The dipole moment μ_y of 4-thiouracil from density matrices under an energy cap

4-Thiouracil, C₄H₄N₂OS, is the planar ring NH–C(O)–NH–C(S)–CH–CH, numbered 1 to 6 in that order, with O7 on C2 and S8 on C4. The ring atoms lie on a circle in the yz plane, with z pointing from its centre to N1 and numbers increasing from +z towards +y, and outside bonds are radial. It has N1–C2 = 1.39, C2–N3 = 1.39, N3–C4 = 1.38, C4–C5 = 1.45, C5–C6 = 1.36, C6–N1 = 1.37, C2–O7 = 1.22, C4–S8 = 1.66, N–H = 1.01 and C–H = 1.09 Å. Ĥ is the Coulomb Hamiltonian of 10 π electrons (56 more are frozen) in 8 orbitals: π₁² π₂² π₃² π₄² π₅² of Hartree–Fock (RHF) in cc-pVDZ, and the 3 virtual π combinations closest to the STO-3G space. Its rounded integrals define a finite-basis problem, not the continuum one. Energies are in mEh, with totals counted from E(RHF) = −735.142 Eh. The Fock levels are π₁ −666 (28% on C2), π₂ −538 (37% each on N1 and N3), π₃ −516 (40% on O7), π₄ −391, π₅ −322 (58% on S8), π₆ 137 (35% on C4), π₇ 228 (44% on C2) and π₈ 359 (23% on C5). Percentages are uncertified weights of orbitals on atoms and, below, of vectors in excitations i → a of the RHF determinant (only the largest are listed).

ψ is the lowest of 1176 ¹A′ states (in Cs), and A is the dipole moment μ_y, Σqy over all charges q, about the centre of nuclear charge (in D). Operators are projected on these states. Enclose ⟨A⟩ in ψ by semidefinite programs over the 1108 elements of the one- and two-electron density matrices, given the electron number N, the spin S and an upper bound U on the energy. Bounds are rounded outwards. Widths are taken from the printed bounds; other table entries, intermediate steps and diagnostics use unrounded values.

The one-electron matrix of A has the rounded eigenvalues −9.49, −4.58, −4.51, 1.15, 1.21, 1.28, 7.05, 7.25, and the frozen electrons add 3.10. Filling the unrounded ones from either end with 5 pairs gives A₋ = −29.4 ≤ A ≤ A₊ = 39. Shell by shell, RHF gives 3.095 (frozen electrons) − 2×2.279 (π₁) − 2×0.445 (π₂) − 2×2.426 (π₃) − 2×0.431 (π₄) + 2×2.403 (π₅) ≈ −3.26. Every state has ⟨O†O⟩ ≥ 0 for O ~ aa (D), a†a† (Q) and a†a (G), and ⟨O†O + OO†⟩ ≥ 0 for aaa (T1). For O ~ a†a that keep its spin and spatial symmetry, the eigenstate ψ also obeys 28 Brillouin equations ⟨[Ĥ, O]⟩ = 0 (B) and, being the lowest, stability, ⟨[O†, [Ĥ, O]]⟩ ≥ 0 (St). So ⟨A⟩ lies between the extremes of A over all density matrices that pass these tests and have ⟨Ĥ⟩ ≤ U; no gap is needed. With U = −59.56, from full CI, verified dual solutions give these intervals, whose widths are in units of 0.407, the distance from RHF's −3.261 to the uncertified true −2.854:
conditions | largest block | seconds | energy ≥ | ⟨A⟩ | width
D and occupations ≤ 2 | 36 | 3.4 | −3570 | [−29.4, 38.9] | 170
DQ | 36 | 5.1 | −214 | [−9.4, 7.8] | 42
DQG | 64 | 12 | −68.1 | [−4.4, −1.2] | 7.9
DQG + B | 64 | 11 | −68.1 | [−3.5, −2.1] | 3.4
DQG + T1 | 168 | 41 | −63.3 | [−3.9, −1.8] | 5.2
DQG + T1 + B | 168 | 38 | −63.3 | [−3.24, −2.38] | 2.1

B removes 56% of the DQG width. It cannot raise the energy bound, since the relaxed set is closed under orbital rotations. T1 takes the distance from that bound to U from 8.54 to 3.74, for which a square-root law predicts a width of 3.2×√(3.74/8.54) ≈ 2.1; it is 2.1. Keeping occupations between 0 and 2, DQG + B gives [−3.8, −2.0] without D, [−4.6, −0.9] without Q and [−8.2, 6.4] without G.

On states of this N and S, with the squares O†O sorted by O's spin, the DQG certificates read, with rounded multipliers, A + 4.4 ⪰ 0.0900(U − Ĥ) + squares, whose mean in ψ includes 47% from singlet G, 18% from triplet G and 18% from singlet Q; and −1.2 − A ⪰ 0.0912(U − Ĥ) + squares, whose mean in ψ includes 47% from singlet G, 20% from singlet Q and 19% from triplet G. DQG's extreme one-electron density matrices (uncertified) differ most in:
element | of A | at the minimum | in ψ | at the maximum
π₄–π₇ | 2.65 | −0.129 | 0.005 | 0.118
π₂–π₆ | 1.83 | −0.025 | 0.037 | 0.126
π₄–π₆ | 0.87 | −0.056 | 0.011 | 0.049
π₃–π₇ | 1.07 | 0.007 | 0.038 | 0.093
The minimum has |⟨[Ĥ, O]⟩| = 120 for the rotation of π₄ into π₇, and a violated doublet T1 condition, led by a(π₅) a(π₅) a(π₈). The maximum has |⟨[Ĥ, O]⟩| = 110 for the rotation of π₄ into π₇, and a violated doublet T1 condition, led by a(π₄) a(π₄) a(π₈).

Looser caps give these intervals, beside the extremes over genuine states under the same cap:
cap U | all ¹A′ states (uncertified) | DQG | DQG + B | DQG + B + St
none | – | [−29.4, 39.0] | [−28.3, 37.8] | [−16.1, 17.3]
0 (RHF) | [−6.9, 1.2] | [−7.3, 1.7] | [−5.1, −0.3] | [−5.1, −0.3]
−56.6 (CISD) | [−3.7, −2.0] | [−4.6, −1.0] | [−3.7, −1.9] | [−3.7, −1.9]
−59.56 (full CI) | [−2.898, −2.810] | [−4.4, −1.2] | [−3.5, −2.1] | [−3.5, −2.1]

Under the RHF cap, DQG + B gives a narrower interval than perfect knowledge of which density matrices belong to states would. With no cap, B and St leave 49% of DQG's interval, and B alone 97%. The RHF value, −3.261, is first excluded by DQG + T1 + B, and that proves that correlation in this space raises ⟨A⟩ by 0.02 to 0.89 D. ⟨A⟩ is negative, as DQG is the first to prove.